Bounds on the magnetization curve of the mixed-spin (1/2, 1) Heisenberg antiferromagnet on a bond-depleted body-centred cubic lattice, J = (1/2, 1, 2/3, 1)

Spins 1/2 (A sites) and 1 (B sites) sit on an infinite body-centred cubic lattice with 3/8 of its bonds removed. Its 3D cell has four sites (A1, A2, B1, B2), and A2(−1,−1,0) is A2 shifted by (−1,−1,0) cells. Each cell's ten bonds form four symmetry classes:
class 1, J₁ = 1/2: A1–A2, A1–A2(−1,−1,0) (making chains)
class 2, J₂ = 1: B1–B2, B1–B2(1,−1,0) (making chains)
class 3, J₃ = 2/3: A1–B2(−1,0,−1), A1–B2(0,−1,−1), A2–B1, A2–B1(−1,1,0) (making chains)
class 4, J₄ = 1: A1–A2(−1,0,0), A1–A2(0,−1,0) (making chains)
H = Σ J Sᵢ·Sⱼ − h Σ Sᶻᵢ counts each bond once, with ħ = 1. Bound the ground-state energy per site e at every h ≥ 0, and the field h* at which all spins become polarized.

Decimal bounds and ranges are rounded outwards (lower ends down, upper ends up). Gaps and the trial energy's size come from the rounded bounds.

Let c₁, c₂, c₃, c₄ be the mean of ⟨S·S⟩ over each class, and m that of ⟨Sᶻ⟩, which by site letter is m = (1/2)m(A) + (1/2)m(B). Then e = (1/4)c₁ + (1/2)c₂ + (2/3)c₃ + (1/2)c₄ − hm. A piece with total spin T has Tᶻ ≤ T, so any rising line under its levels, plotted against T, is an operator inequality in Tᶻ. Averaged over the piece's symmetry copies, it holds for these means in any state. S₁, S₂, … are a piece's spins as listed, and a sum of spins shares its letter with its quantum number.

The bond A1–A2 has levels −3/4, 1/4 at T = 0, 1, so c₁ ≥ max[−3/4, 2m(A) − 3/4].
The bond B1–B2 has levels −2, −1, 1 at T = 0, 1, 2, so c₂ ≥ max[−2, 2m(B) − 2, 4m(B) − 3].
The bond A1–B2(−1,0,−1) has levels −1, 1/2 at T = 1/2, 3/2, so c₃ ≥ max[−1, (3/2)m(A) + (3/2)m(B) − 7/4].
The bond A1–A2(−1,0,0) likewise gives c₄ ≥ max[−3/4, 2m(A) − 3/4].
(a) On the square {A1, B1(−1,0,−1), B2(−1,0,−1), B2(0,−1,−1)} (opposite corners first), K = S₁+S₂, L = S₃+S₄ and T = K+L give K·L = (1/2)T(T+1) − (1/2)L(L+1) − (1/2)K(K+1). Its lowest level for each T is −9/2, −3, −1/2, 3 at T = 1/2, 3/2, 5/2, 7/2, and Tᶻ averages to m(A) + 3m(B). So
  2c₂ + 2c₃ ≥ max[−9/2, (3/2)m(A) + (9/2)m(B) − 21/4, (5/2)m(A) + (15/2)m(B) − 27/4, (7/2)m(A) + (21/2)m(B) − 37/4].
(b) On the six-arm star {A1, A2, A2(−1,0,0), A2(0,−1,0), A2(−1,−1,0), B2(−1,0,−1), B2(0,−1,−1)}, K = S₂+…+S₇ and T = S₁+K give S₁·K = (1/2)T(T+1) − (1/2)K(K+1) − 3/8. Its lowest level for each T is −1, −3/2, −2, −5/2, 2 at T = 1/2, 3/2, 5/2, 7/2, 9/2, and Tᶻ averages to 5m(A) + 2m(B). So
  2c₁ + 2c₃ + 2c₄ ≥ max[−5/2, (45/2)m(A) + 9m(B) − 73/4].
(c) On the four-arm star {B1, A2, A2(1,−1,0), B2, B2(1,−1,0)}, K = S₂+S₃+S₄+S₅ and T = S₁+K give S₁·K = (1/2)T(T+1) − (1/2)K(K+1) − 1. Its lowest level for each T is −2, −3, −4, −1, 3 at T = 0, 1, 2, 3, 4, and Tᶻ averages to 2m(A) + 3m(B). So
  2c₂ + 2c₃ ≥ max[−4, 6m(A) + 9m(B) − 10, 8m(A) + 12m(B) − 13].

Minimizing e under these, with c₁ ≤ 1/4, c₂ ≤ 1, c₃ ≤ 1/2, c₄ ≤ 1/4, |m(A)| ≤ 1/2 and |m(B)| ≤ 1, gives a broken line:
h | optimal c₁, c₂, c₃, c₄ | optimal m(A), m(B) | e ≥
0 to 1/3 | −1/2, −2, 0, −3/4 | 0, 0 | −3/2
1/3 to 4/3 | 1/18, −13/9, −5/9, −3/4 | 0, 5/18 | −157/108 − (5/36)h
4/3 to 121/54 | −17/42, −131/84, −37/84, −17/42 | 29/168, 37/168 | −347/252 − (11/56)h
121/54 to 5/2 | −3/7, −31/28, −11/28, −3/7 | 9/56, 25/56 | −191/168 − (17/56)h
5/2 to 65/16 | −1/4, −3/4, −3/4, −1/4 | 1/4, 5/12 | −17/16 − (1/3)h
65/16 to 29/6 | −65/148, 2/37, −55/148, −65/148 | 23/148, 113/148 | −977/1776 − (17/37)h
29/6 to 5 | −1/4, 0, −1/4, −1/4 | 1/4, 3/4 | −17/48 − (1/2)h
5 to 23/4 | 1/4, −1/4, 0, 1/4 | 1/2, 2/3 | 1/16 − (7/12)h
above 23/4 | 1/4, 1, 1/2, 1/4 | 1/2, 1 | 49/48 − (3/4)h
As e is concave in h, and its slope is at least −3/4, only the corners need proof, each by a positive combination of the inequalities. For example:
  h = 0: e = (1/12)c₂ + (1/4)c₄ + (1/4)(c₁ + c₃ + c₄) + (5/12)(c₂ + c₃) ≥ −1/6 − 3/16 − 5/16 − 5/6 = −3/2
  h = 5/2: e = (1/12)(c₁ − 2m(A)) + (1/3)(c₄ − 2m(A)) + (5/48)(4c₂ + 4c₃ − 3m(A) − 9m(B)) + (1/48)(4c₂ + 4c₃ − 5m(A) − 15m(B)) + (1/6)(c₁ + c₃ + c₄) ≥ −1/16 − 1/4 − 35/32 − 9/32 − 5/24 = −91/48
  h = 23/4: e = (1/4)(−m(A)) + (1/4)(c₁ − 2m(A)) + (1/12)(2c₃ − 3m(A) − 3m(B)) + (1/2)(c₄ − 2m(A)) + (1/8)(4c₂ + 4c₃ − 7m(A) − 21m(B)) ≥ −1/8 − 3/16 − 7/24 − 3/8 − 37/16 = −79/24

Trial states give upper bounds. In the cone state the spins have azimuth 0° at A1, 180° at A2, 0° at B1, 180° at B2 in every cell, and one polar angle θ. So e ≤ −(49/48) sin²θ + (49/48) cos²θ − (3/4)h cos θ, which is least at cos θ = (9/49)h, up to 1.
State 1 has A1 and B1 down and the rest up: c₁ = −1/4, c₂ = −1, c₃ = −1/2, c₄ = −1/4 and m = 0, so e ≤ −49/48.
State 2 has all spins up: c₁ = 1/4, c₂ = 1, c₃ = 1/2, c₄ = 1/4 and m = 3/4, so e ≤ 49/48 − (3/4)h.

The pieces are added one at a time below. Gaps are relative to 1.020, the size of the trial energy at h = 0. The last column is what the inequalities allow once e is at most the trial energy, before that is rounded.
h | e ≥ from bonds | with (a) | with (b) | with (c) | e ≤ | gap | m over its saturated value
0 | −2.230 | −1.855 | −1.605 | −1.500 | −1.020 (state 1) | 47% | ≤ 0.46
1 | −2.230 | −1.938 | −1.660 | −1.593 | −1.089 (cone) | 49% | ≤ 0.58
2 | −2.230 | −2.021 | −1.783 | −1.770 | −1.296 (cone) | 46% | ≤ 0.70
3 | −2.480 | −2.230 | −2.063 | −2.063 | −1.640 (cone) | 41% | 0.07 to 0.81
4 | −2.730 | −2.480 | −2.396 | −2.396 | −2.122 (cone) | 27% | 0.24 to 0.90
5 | −2.980 | −2.855 | −2.855 | −2.855 | −2.742 (cone) | 11% | 0.46 to 0.98

Above h = 23/4 the lower bound equals the polarized state's energy, so h* ≤ 23/4. The cone is lower than that state up to h = 49/9. Small tilts εu, with u = −5, 5, −4, 4 on A1, A2, B1, B2, do better. As Σ(uᵢ − uⱼ)² is 200, 128, 324 and 200 by class, they change a cell's energy by ε²/2 times hΣSᵢuᵢ² − ΣJSᵢSⱼ(uᵢ − uⱼ)² = 57h − 311, which is negative for h < 311/57. So 5.456 ≤ h* ≤ 5.750.